4-state Potts model on the breathing kagome lattice, with J₁, J₂, J₃, J₄ and J₄′

The infinite breathing kagome lattice has sites (0,0), (2,0), (0,2), repeated with periods (5,0) and (0,5), with metric R² = x² + xy + y². Each site has one of 4 colours s, and H = Σ J δ(sᵢ, sⱼ), counting each pair once, with couplings labelled by symmetry class.

class | R² | example | pairs per site
1 | 4 | (0,0) to (2,0) | 1
2 | 9 | (−3,0) to (0,0) | 1
3 | 19 | (−3,0) to (0,2) | 2
4 | 25 | (0,0) to (5,0) | 2
4′ | 25 | (0,2) to (5,2) | 1

Bound the ground-state energy per site, E₀, for (J₁, J₂, J₃, J₄, J₄′) = (4, 2, 3, 1, −1), (6, 1, 3, 1, 2), (20, 7, 3, 3, 1) and (12, 7, 2, 1, −3).

With spatial averages P = ⟨δ(sᵢ, sⱼ)⟩, the energy per site is E = J₁P₁ + J₂P₂ + 2J₃P₃ + 2J₄P₄ + J₄′P₄′. An inequality that holds in every state of a small cluster can be averaged over all the cluster's symmetry images. That makes it a linear constraint on these moments in any configuration, periodic or not. Below, a, b, c, … are the values on a cluster's sites, in order, and brackets give the classes of their pairs. Each step adds a constraint that the last optimum violates, and minimizes E again. The steps were picked from a wider search, with the final certificate known.

For (4, 2, 3, 1, −1), E = 4P₁ + 2P₂ + 6P₃ + 2P₄ − P₄′. Term by term, E ≥ −1 at the moments (P₁, P₂, P₃, P₄, P₄′) = (0, 0, 0, 0, 1).
On the 5-site cluster a (0,−3), b (−3,0), c (0,0), d (2,0), e (0,2) [cd, ce, de in class 1; ab, ac, bc in 2; ad, be in 3; ae, bd in 4], unit weights give ⟨Σ N²⟩ = 5 + 6P₁ + 6P₂ + 4P₃ + 4P₄ ≥ 4+1+1+1, or L₁ = −1 + 3P₁ + 3P₂ + 2P₃ + 2P₄ ≥ 0. Here N is the total weight of the sites of one colour, and 4 integers with a given sum have the least Σ N² when as equal as possible. It was −1 at the last optimum; now linear programming gives E ≥ −1/3 at (0, 1/3, 0, 0, 1).
On the triangle a (2,0), b (5,0), c (0,5) [ab in 2; ac in 3; bc in 4′], weights 1, −1, 1 give ⟨Σ N²⟩ = 3 − 2P₂ + 2P₃ − 2P₄′ ≥ 1, or L₂ = 1 − P₂ + P₃ − P₄′ ≥ 0. It was −1/3; now E ≥ 0 at (0, 0, 0, 1/2, 1).
The certificate is E = L₁ + L₂ + P₁ + 3P₃, in which no term is negative. From above, a search of periodic cells suggests colour 1 at (7,−5), (0,−3), (−13,0), (0,0), (7,0), (10,0), (−5,5), (0,7), (5,7); colour 2 at (2,−5), (5,−5), (12,0), (−5,2), (0,2), (5,2), (−8,5), (5,5), (0,10); colour 3 at (0,−13), (0,−5), (5,−3), (−8,0), (−5,0), (2,0), (15,0), (2,5), (−5,7); otherwise colour 4, with periods (10,10), (−10,20) (36-site cell). Per cell 0 of 36, 12 of 36, 0 of 72, 0 of 72 and 24 of 36 pairs are alike, and the moments are (0, 1/3, 0, 0, 2/3), so E₀ = 0.
Relative to the ordering energy (a uniformly random configuration’s energy minus this one’s), 13/4, the gap went 31%, 10%, 0, and dropping one constraint reopens it to 31% (L₁) or 10% (L₂). The simpler choice of colour 1 where 2x + y ≡ 2 mod 10; colour 2 for 7; colour 3 for 0, 5; otherwise colour 4 (6-site cell) has moments (0, 0, 0, 2/3, 1), so the certificate's nonzero term is L₁ = 1/3, and it lies 1/3 above the lower bound.

For (6, 1, 3, 1, 2), E = 6P₁ + P₂ + 6P₃ + 2P₄ + 2P₄′. With L₁ and L₂, E ≥ 1/3 at (0, 1/3, 0, 0, 0).
On a (2,0), b (5,0), c (0,2), d (5,2), e (0,5) [ac, bd in 1; ab, ce in 2; ad, ae, bc, de in 3; be, cd in 4′], unit weights give ⟨Σ N²⟩ = 5 + 4P₁ + 4P₂ + 8P₃ + 4P₄′ ≥ 4+1+1+1, or L₃ = −1 + 2P₁ + 2P₂ + 4P₃ + 2P₄′ ≥ 0. It was −1/3; now E ≥ 1/2 at (0, 1/2, 0, 0, 0).
On a (2,0), b (5,0), c (0,2), d (5,2), e (0,5), f (2,5) [ac, bd, ef in 1; ab, ce, df in 2; ad, ae, bc, bf, cf, de in 3; af, be, cd in 4′], unit weights give ⟨Σ N²⟩ = 6 + 6P₁ + 6P₂ + 12P₃ + 6P₄′ ≥ 4+4+1+1, or L₄ = −2 + 3P₁ + 3P₂ + 6P₃ + 3P₄′ ≥ 0. It was −1/2; now E ≥ 2/3 at (0, 2/3, 0, 0, 0).
The certificate is E − 2/3 = (1/3)L₄ + 5P₁ + 4P₃ + 2P₄ + P₄′. Take colour 1 where x − y ≡ 0, 3, 12, 15, 28, 37 mod 40; colour 2 for 8, 17, 20, 23, 32, 35; colour 3 for 7, 10, 13, 22, 25, 38; otherwise colour 4 (24-site cell). Per cell 0 of 24, 16 of 24, 0 of 48, 0 of 48 and 0 of 24 pairs are alike, which matches the optimum, so E₀ = 2/3.
Relative to the ordering energy, 17/4 − 2/3 = 43/12, the gap went 9.3%, 4.7%, 0, and dropping one constraint reopens it to 4.7% (L₄). For general couplings the multipliers are J₂/3 on L₄, J₁ − J₂ on P₁, 2J₃ − 2J₂ on P₃, 2J₄ on P₄ and J₄′ − J₂ on P₄′. Varying J₄′ alone, the proof holds for J₄′ ≥ 1.

For (20, 7, 3, 3, 1), E = 20P₁ + 7P₂ + 6P₃ + 6P₄ + P₄′. With L₁ to L₄, E ≥ 8/3 at (0, 1/6, 1/4, 0, 0).
On a (0,0), b (2,0), c (5,0), d (0,2), e (0,5) [ab, ad, bd in 1; bc, de in 2; be, cd in 3; ac, ae in 4; ce in 4′], unit weights give ⟨Σ N²⟩ = 5 + 6P₁ + 4P₂ + 4P₃ + 4P₄ + 2P₄′ ≥ 4+1+1+1, or L₅ = −1 + 3P₁ + 2P₂ + 2P₃ + 2P₄ + P₄′ ≥ 0. It was −1/6, but (0, 1/3, 0, 0, 1/3) still reaches 8/3.
On a (0,0), b (7,0), c (0,2), d (0,5) [ac in 1; cd in 2; ad in 4; bc, bd in a further class 5, with R² = 39; ab in a further class 6′, with R² = 49], weights 1, −1, 1, 1 give ⟨Σ N²⟩ = 4 + 2P₁ + 2P₂ + 2P₄ − 4P₅ − 2P₆′ ≥ 1+1, or 1 + P₁ + P₂ + P₄ − 2P₅ − P₆′ ≥ 0. On a (0,−3), b (−3,0), c (0,0), d (2,0), e (−5,2), f (0,2) [be, cd, cf, df in 1; ab, ac, bc in 2; ad, bf, ce in 3; ae, af, bd in 4; ef in 4′; de in 5], unit weights give ⟨Σ N²⟩ = 6 + 8P₁ + 6P₂ + 6P₃ + 6P₄ + 2P₄′ + 2P₅ ≥ 4+4+1+1, or −2 + 4P₁ + 3P₂ + 3P₃ + 3P₄ + P₄′ + P₅ ≥ 0. On a (0,−3), b (−5,0), c (−3,0), d (0,0), e (2,0), f (0,2) [bc, de, df, ef in 1; ac, ad, cd in 2; ab, ae, cf in 3; af, bd, ce in 4; bf in 5; be in 6′], unit weights give ⟨Σ N²⟩ = 6 + 8P₁ + 6P₂ + 6P₃ + 6P₄ + 2P₅ + 2P₆′ ≥ 4+4+1+1, or −2 + 4P₁ + 3P₂ + 3P₃ + 3P₄ + P₅ + P₆′ ≥ 0. Adding these three cancels P₅ and P₆′ and leaves L₆ = −3 + 9P₁ + 7P₂ + 6P₃ + 7P₄ + P₄′ ≥ 0. It was −1/3; now E ≥ 26/9 at (0, 1/9, 2/9, 1/9, 1/9).
The certificate is E − 26/9 = (2/3)L₁ + (1/9)L₄ + (2/3)L₆ + (35/3)P₁. Take colour 1 at (5,−3), (0,0), (2,5); colour 2 at (−3,0), (0,2), (5,5); colour 3 at (2,0), (5,2), (0,5); otherwise colour 4, with periods (10,0), (0,10) (12-site cell). Per cell 0 of 12, 0 of 12, 12 of 24, 0 of 24 and 0 of 12 pairs are alike, and the moments are (0, 0, 1/2, 0, 0), so 26/9 ≤ E₀ ≤ 3. The gap, (1/9)·1 = 1/9, comes from L₄ = 1. The search did not close it.
Relative to the ordering energy, 10 − 3 = 7, the gap went 4.8%, 4.8%, 1.6%, and dropping one constraint widens it to 4.8% (L₁), 2.4% (L₄) or 4.8% (L₆). The simpler choice of colour 1 where 2x + y ≡ 2 mod 10; colour 2 for 7; colour 3 for 0, 5; otherwise colour 4 (6-site cell) has moments (0, 0, 0, 2/3, 1), so the certificate's nonzero terms are L₁ = 1/3, L₄ = 1 and L₆ = 8/3, and it lies (2/3)·(1/3) + (1/9)·1 + (2/3)·(8/3) = 19/9 above the lower bound.

For (12, 7, 2, 1, −3), E = 12P₁ + 7P₂ + 4P₃ + 2P₄ − 3P₄′. With L₁ to L₆, E ≥ −2 at (0, 0, 0, 1/2, 1).
On (0,0), (0,2), (5,2) [ab in 1; bc in 4′; ac in 5], weights 1, 1, −1 give ⟨Σ N²⟩ = 3 + 2P₁ − 2P₄′ − 2P₅ ≥ 1, or 1 + P₁ − P₄′ − P₅ ≥ 0. On a (2,−5), b (0,−3), c (−5,0), d (−3,0), e (0,0), f (0,2) [ab, cd, ef in 1; bd, be, de in 2; ae, bc, df in 3; ad, bf, ce in 4; ac, af, cf in 5], unit weights give ⟨Σ N²⟩ = 6 + 6P₁ + 6P₂ + 6P₃ + 6P₄ + 6P₅ ≥ 4+4+1+1, or −2 + 3P₁ + 3P₂ + 3P₃ + 3P₄ + 3P₅ ≥ 0. Adding these two with weights 3 and 1 cancels P₅ and leaves L₇ = 1 + 6P₁ + 3P₂ + 3P₃ + 3P₄ − 3P₄′ ≥ 0. It was −1/2; now E ≥ −5/3 at (0, 0, 0, 2/3, 1).
The certificate is E + 5/3 = (2/3)L₇ + 8P₁ + 5P₂ + 2P₃ + (1 − P₄′). Take colour 1 where 2x + y ≡ 2 mod 10; colour 2 for 7; colour 3 for 0, 5; otherwise colour 4 (6-site cell). Per cell 0 of 6, 0 of 6, 0 of 12, 8 of 12 and 6 of 6 pairs are alike, which matches the optimum, so E₀ = −5/3.
Relative to the ordering energy, 11/2 + 5/3 = 43/6, the gap went 4.7%, 0, and dropping one constraint reopens it to 4.7% (L₇). As P₄ = 2/3 + (1/3)L₇ − 2P₁ − P₂ − P₃ − (1 − P₄′), any configuration within ε of E₀ has 2/3 − ε ≤ P₄ ≤ 2/3 + (1/2)ε.

The searches whose results were kept took 0.2 s.